A Coulomb centre in an anisotropic trap

A particle in three dimensions has H = p₁² + p₂² + 4p₃² − 2/r + x² + y² + 4z², with ħ = 1 and momenta p₁, p₂, p₃ along x, y, z. Enclose its lowest energy E₀.

Bounds are rounded outwards (lower ones down, upper ones up). Gaps and percentages come from the rounded numbers as printed.

Split the coefficient of pᵢ² as sᵢ² + tᵢ². Expanding Σ‖(sᵢ∂ᵢ + κxᵢ/r)ψ‖² ≥ 0 gives Σsᵢ²pᵢ² ≥ (κ/r)Σsᵢ(1 − xᵢ²/r²) − κ², and the last sum is at least that of the two smallest sᵢ, so κ can be set to cancel the Coulomb term. The rest of each kinetic term goes to the trap, as t²p² + w²x² ≥ tw.

All of the kinetic energy: s = (1, 1, 2) needs κ = 2/(1 + 1) = 1, so E₀ ≥ −1.

One share for all axes: s = (4/5, 4/5, 8/5) leaves t = (3/5, 3/5, 6/5), and needs κ = 2/(4/5 + 4/5) = 5/4, so E₀ ≥ −25/16 + 3/5 + 3/5 + 12/5 = 163/80 > 2.03.

A share for each axis: s = (4/5, 4/5, 10/13) leaves t = (3/5, 3/5, 24/13), and needs κ = 2/(10/13 + 4/5) = 65/51, so E₀ ≥ −4225/2601 + 3/5 + 3/5 + 48/13 > 3.26.

A radial state sees the averages over the axes, 2(−∇² + V) with V = r² − 1/r; call the bracket's lowest level ε. The state ψ = e^(−a²r²/2) has ⟨rⁿ⁺²⟩/⟨rⁿ⟩ = (n + 3)/(2a²) and ⟨r⟩ = 2/(√π·a), and kinetic energy 3a²/2. So ⟨−∇² + V⟩ = 3a²/2 + 3/(2a²) − 2a/√π, which has a minimum near a = 1.11, and a = 7/6 gives ε ≤ 49/24 + 54/49 − 7/(3√π) < 1.83. Hence, from the unrounded value, E₀ ≤ 2ε ≤ 3697/588 − 14/(3√π) < 3.66.

So 3.26 ≤ E₀ ≤ 3.66, a gap of 10% of the kinetic energy (3.83). Numerically (uncertified) E₀ ≈ 3.494. On the same scale the lower bounds −1.00, 2.03 and 3.26 miss it by 117%, 38% and 6.1%, and the upper by 4.3%.